Gap of an XYZ ferromagnet at its factorizing field on the anisotropic triangular lattice

Spins ½ sit on the anisotropic triangular lattice (each site has 4 slanted bonds and 2 horizontal bonds). H sums a term h over the bonds: P + 3Q on slanted bonds and 2P + 6Q on horizontal bonds, where P projects on 3|↑↑⟩ − 4|↓↓⟩ and Q on the singlet. Bound the least nonzero level Δ in the limit of large tori.

All bounds are rounded outwards (lower ones down, upper ones up). The percentage width comes from the printed bounds.

In Pauli matrices, h = 1 − (99/100)XX′ − (51/100)YY′ − (1/2)ZZ′ − (7/100)(Z + Z′) on slanted bonds and h = 2 − (99/50)XX′ − (51/50)YY′ − ZZ′ − (7/50)(Z + Z′) on horizontal bonds. The two uniform products of |↑⟩ ± (√3/2)|↓⟩ have zero energy, and overlap by 1/7 per site.

Upper bounds. Call one ground state's spin 0 and the orthogonal spin 1. Then h on slanted bonds gives 01 the energy 99/50 and 11 the energy 1/25, with amplitude −51/50 for 01 ↔ 10 and −2√3/25 for 01 ↔ 11; h on horizontal bonds gives 01 the energy 99/25 and 11 the energy 2/25, with amplitude −51/25 for 01 ↔ 10 and −4√3/25 for 01 ↔ 11. Waves of a few flips become orthogonal to both ground states on large tori. One flip spread evenly over all sites costs 4 × 24/25 + 2 × 48/25 = 192/25. The normalized uniform waves of one flip, two on slanted bonds and two on horizontal bonds have the matrix [[192/25,−4√6/25,−8√3/25], [−4√6/25,592/25,−51√2/25], [−8√3/25,−51√2/25,596/25]], whose lowest level gives Δ ≤ 7.646. Bloch waves of all configurations within 1, 2, 3 moves of one flip (4, 21, 118 per cell, 0.1 s) give 7.646, 7.640, 7.639, and 99.6% of the best one's weight is on single flips. Allowing up to 5 moves gains nothing in the first 4 digits.

Lower bounds come from H² ≥ γH. In H², products of disjoint bonds are ≥ 0, and adjacent ones obey {h,h′} ≥ −c(h + h′), with c set by the worse parity sector of three spins:
horizontal then horizontal, on ↓↑↑, ↑↓↑, ↑↑↓, ↓↓↓: h + h′ = [[93,−75,0,−24], [−75,150,−75,0], [0,−75,93,−24], [−24,0,−24,64]]/25, {h,h′} = [[2700,−6975,6201,−2568], [−6975,11250,−6975,3600], [6201,−6975,2700,−2568], [−2568,3600,−2568,2048]]/625, c = 1.506 ≤ 1.506
horizontal then slanted, on ↓↑↑, ↑↓↑, ↑↑↓, ↓↓↓: h + h′ = [[168,−150,0,−24], [−150,225,−75,0], [0,−75,111,−48], [−24,0,−48,96]]/50, {h,h′} = [[2700,−6975,6201,−2568], [−6975,11250,−6975,3600], [6201,−6975,2700,−2568], [−2568,3600,−2568,2048]]/1250, c = 1.080 ≤ 1.08
slanted then slanted, on ↓↑↑, ↑↓↑, ↑↑↓, ↓↓↓: h + h′ = [[93,−75,0,−24], [−75,150,−75,0], [0,−75,93,−24], [−24,0,−24,64]]/50, {h,h′} = [[2700,−6975,6201,−2568], [−6975,11250,−6975,3600], [6201,−6975,2700,−2568], [−2568,3600,−2568,2048]]/2500, c = 0.7529 ≤ 0.753
Also h ≤ h² ≤ 3h on slanted bonds and 2h ≤ h² ≤ 6h on horizontal bonds. So the weakest bonds, the horizontal ones, are left with γ = 2 − 8 × 1.08 − 2 × 1.506 ≈ −9.7, which proves nothing.

Knabe's argument squares the star of bonds at each site, which counts each adjacent pair once and each h² twice. The star of 6 has gap ≥ 1.583. Then the weakest bonds, the horizontal ones, are left with γ = 1.583 + 1.583 − 6 ≈ −2.8, which proves nothing.
The triangles of bonds have gap ≥ 2.22 (a root of 1250x² − 9825x + 15652). Square each instead, correct the count of h², and pay c for the adjacent pairs left over. Then the weakest bonds, the horizontal ones, are left with γ = 2 × 2.22 − 6 − 4 × 1.08 − 2 × 1.506 ≈ −8.9, which proves nothing.

A semidefinite program instead splits H² − γH, sharing out its nearby products and each P and Q among clusters so that every cluster's operator is ≥ 0:
clusters added | shapes so far | unknown weights | Δ ≥ | seconds
three connected sites | 5 | 14 | 1.66 | 0.04
a site with its neighbours and all their mutual bonds | 6 | 43 | 7.51 | 0.2
all connected sets of 4 | 22 | 183 | 7.51 | 0.5
all connected sets of 5 | 77 | 1054 | 7.590 | 4
Without the products of disjoint bonds, the last row would give 4.21.

So 7.590 ≤ Δ ≤ 7.639, a width of 0.64% of the upper bound.